Boundary terms in a cluster bound for the t–J model on the NbO net at n = 4/9

Spin-½ electrons move on an infinite three-dimensional lattice with sites A, B and C in each cell, and the operators c are projected so that no site is doubly occupied. Each cell's bonds, with the far end's cell offset in brackets, are B–A(1,0,0), C–A(1,0,0), A–B(0,1,0), C–B(0,1,0), A–C(0,0,1), B–C(0,0,1). Each site has four bonds.

  H = Σ_bonds [−t T_ij + J(S_i·S_j − (1/4) n_i n_j)],

with T_ij = Σ_σ (c†_iσ c_jσ + h.c.), n_i = n_i↑ + n_i↓ and S_i the spin at i. Here t = 1 and J = 0.2. There are n = 4/9 electrons per site, or 4/3 per cell, and e is the ground-state energy per site.

Take the cluster A000 B000 C000 C001 B010 B011 C011 A100, with sites numbered 1 to 8 in that order. Sites are named by position, so B100 is site B of cell (1,0,0). Which equalities between the means of equivalent operators raise its lower bound on e most, once the weights of H's own terms are optimized?

Bounds are rounded outwards (lower ones down, upper ones up). Gaps and percentages come from the printed numbers.

Averaging a ground state over the lattice's symmetries keeps its energy and gives equivalent terms equal means. All sites are equivalent. So if a cluster operator h has the same total coefficient, for each type of term, as one cell of H − μ Σ n_i, then 3e − (4/3)μ = ⟨h⟩, which is at least the lowest level λ of h over all sectors of particle number and Sᶻ. Each bound has its own best μ, and a cluster's means refer to a mixture of the lowest states of h with the right density. The cluster has the bonds 14 15 24 28 35 38 46 57. Equal weights give
  h = −0.75(T_14 + T_15 + T_24 + T_28 + T_35 + T_38 + T_46 + T_57) + 0.15(S_1·S_4 + S_1·S_5 + S_2·S_4 + S_2·S_8 + S_3·S_5 + S_3·S_8 + S_4·S_6 + S_5·S_7) − 0.0375(n_1 n_4 + n_1 n_5 + n_2 n_4 + n_2 n_8 + n_3 n_5 + n_3 n_8 + n_4 n_6 + n_5 n_7) − μ[0.375(n_1 + n_2 + n_3 + n_4 + n_5 + n_6 + n_7 + n_8)],
and e ≥ −1.2262 at μ ≈ −0.62. The largest sector has 560 states. Some of the means that should agree are (uncertified)
  T_14 0.538, T_24 0.512, T_28 0.649, T_46 0.696;
  S_1·S_4 −0.043, S_2·S_4 −0.051, S_2·S_8 −0.022, S_4·S_6 −0.044;
  n_1 n_4 0.150, n_2 n_4 0.167, n_2 n_8 0.114, n_4 n_6 0.079;
  n_1 0.418, n_2 0.438, n_4 0.510, n_6 0.374, n_8 0.492.
The optimized weights, at μ = −0.77, round to
  h = −2.22(T_14 + T_15)/2 − 1.76(T_24 + T_35)/2 − 1.14(T_28 + T_38)/2 − 0.88(T_46 + T_57)/2 + 0.76(S_1·S_4 + S_1·S_5)/2 − 0.02(S_2·S_4 + S_3·S_5)/2 + 0.55(S_2·S_8 + S_3·S_8)/2 − 0.09(S_4·S_6 + S_5·S_7)/2 − 0.36(n_1 n_4 + n_1 n_5)/2 − 0.2(n_2 n_4 + n_3 n_5)/2 − 0.28(n_2 n_8 + n_3 n_8)/2 + 0.54(n_4 n_6 + n_5 n_7)/2 + 0.52 n_1 + 0.6(n_2 + n_3)/2 + 0.89(n_4 + n_5)/2 − 0.05(n_6 + n_7)/2 + 0.35 n_8.
With 0, 1, 2, … electrons the lowest levels are about 0.00, −1.47, −2.39, −2.556, −2.557, −2.33, −1.79, −0.62, 1.34. The proved minimum gives e ≥ [−2.5575 − 0.77 × 4/3]/3 ≥ −1.1948. A separate certificate, not shown, has less rounded coefficients, and its own minimum over all particle numbers gives −1.1946.

Upper bounds come from trial states. Uncorrelated sites, filled at random, have energy −8/405. A Fermi sea with one fixed spin direction on each site (a net spin of 0.22 per site) gives e ≤ −0.8653. Separate rods holding 13/18 of the bonds, in matrix-product states of bond dimension 50, give e ≤ −0.7465. A gap is the distance from a lower bound to −0.8653, relative to the energy −8/405 + 0.8653 ≈ 0.8455 gained over the uncorrelated sites.

If operators F and G are equivalent in the lattice, a multiple of F − G may be added to h, and the best one forces ⟨F⟩ = ⟨G⟩. Below, operators are averaged over the permutations generated by (2 3)(4 5)(6 7). We write S_ij = ½ c†_i σ c_j + h.c. (σ being the Pauli matrices). For the five types of operator whose means disagree most, among simple ones on up to three orbitals, imposing just the most violated relation gives
  T_12 − T_67, with mean 0.534: e ≥ −1.1814;
  T_18 − T_47, with mean 0.284: e ≥ −1.1851;
  n_6 T_17 − n_1 T_67, with mean 0.256: e ≥ −1.1845;
  n_4 T_17 − n_4 T_67, with mean 0.237: e ≥ −1.1788;
  n_6 T_23 − n_2 T_67, with mean 0.218: e ≥ −1.1859.
Each step below makes such trials and keeps the best, reoptimizing all coefficients. An arrow is a translation, and ~ another symmetry.
step | F | G | their sites | ⟨F⟩, ⟨G⟩ before | both after | lower bound | its rise as a share of the starting gap
1 | n_4 T_17 | n_4 T_67 | C001 A000 C011 ~ C001 B011 C011 | 0.171, −0.066 | 0.144 | −1.1788 | 4.8%
2 | T_12 | T_45 | A000 B000 ~ C001 B010 | 0.339, 0.179 | 0.231 | −1.1732 | 1.7%
3 | S_6·S_57 | S_6·S_15 | B011 B010 C011 ~ B011 A000 B010 | 0.014, −0.044 | −0.038 | −1.1700 | 1.0%
4 | T_16 | T_48 | A000 B011 ~ C001 A100 | 0.260, 0.181 | 0.215 | −1.1679 | 0.6%
5 | n_4 T_12 | n_8 T_23 | C001 A000 B000 ~ A100 B000 C000 | 0.002, −0.063 | −0.004 | −1.1639 | 1.2%
6 | S_6·S_47 | S_2·S_18 | B011 C001 C011 ~ B000 A000 A100 | −0.024, −0.061 | −0.045 | −1.1613 | 0.8%
7 | S_8·S_45 | S_1·S_67 | A100 C001 B010 ~ A000 B011 C011 | −0.026, −0.061 | −0.034 | −1.1597 | 0.5%
8 | T_18 | T_47 | A000 A100 ~ C001 C011 | 0.158, 0.065 | 0.086 | −1.1581 | 0.5%
9 | n_1 T_45 | n_2 T_48 | A000 C001 B010 ~ B000 C001 A100 | 0.015, −0.016 | −0.006 | −1.1568 | 0.4%
10 | S_2·S_34 | S_4·S_56 | B000 C000 C001 ~ C001 B010 B011 | −0.040, −0.063 | −0.052 | −1.1545 | 0.7%
11 | S_6·S_27 | S_2·S_36 | B011 B000 C011 ~ B000 C000 B011 | −0.021, −0.047 | −0.039 | −1.1539 | 0.2%
12 | S_6·S_7 | S_4·S_5 | B011 C011 ~ C001 B010 | −0.003, −0.034 | −0.022 | −1.1525 | 0.4%
13 | S_8·S_25 | S_4·S_18 | A100 B000 B010 ~ C001 A000 A100 | −0.037, −0.058 | −0.044 | −1.1510 | 0.5%
14 | S_2·S_18 | S_4·S_25 | B000 A000 A100 ~ C001 B000 B010 | −0.040, −0.057 | −0.049 | −1.1491 | 0.6%
15 | S_6·S_45 | S_4·S_17 | B011 C001 B010 ~ C001 A000 C011 | −0.022, −0.040 | −0.026 | −1.1480 | 0.3%

At step 2 the largest mismatch, 0.201 between T_18 and T_25, would have gained 0.0032, against 0.0056 for the one kept.

Optimizing the weights of H's terms imposes 13 relations and gives −1.1946. Whole families add to that:
family | more relations | lower bound | share of that gap closed
+ S_k·S_ij | 50 | −1.1541 | 12%
+ n_k T_ij | 50 | −1.1584 | 11%
+ T_ij | 7 | −1.1653 | 8.9%
+ n_k S_i·S_j | 50 | −1.1726 | 6.7%
+ S_i·S_j | 7 | −1.1863 | 2.5%
+ n_i n_j | 7 | −1.1899 | 1.4%
+ n_k n_i n_j | 16 | −1.1899 | 1.4%
+ the families on up to two orbitals together | 21 | −1.1575 | 11%
The single families' largest mismatches at the optimized weights are S_6·S_57 0.048 against S_1·S_28 −0.086; n_6 T_17 0.173 against n_1 T_67 −0.083; T_12 0.338 against T_67 −0.196; n_2 S_6·S_7 0.011 against n_6 S_2·S_3 −0.027; S_6·S_7 0.036 against S_1·S_2 −0.052; n_4 n_5 0.194 against n_6 n_7 0.166; n_4 n_5 n_8 0.082 against n_1 n_6 n_7 0.057.

Result: −1.1480 ≤ e ≤ −0.8653, a gap of 33%. The lower bound comes from step 15, by a separate certificate that is not shown.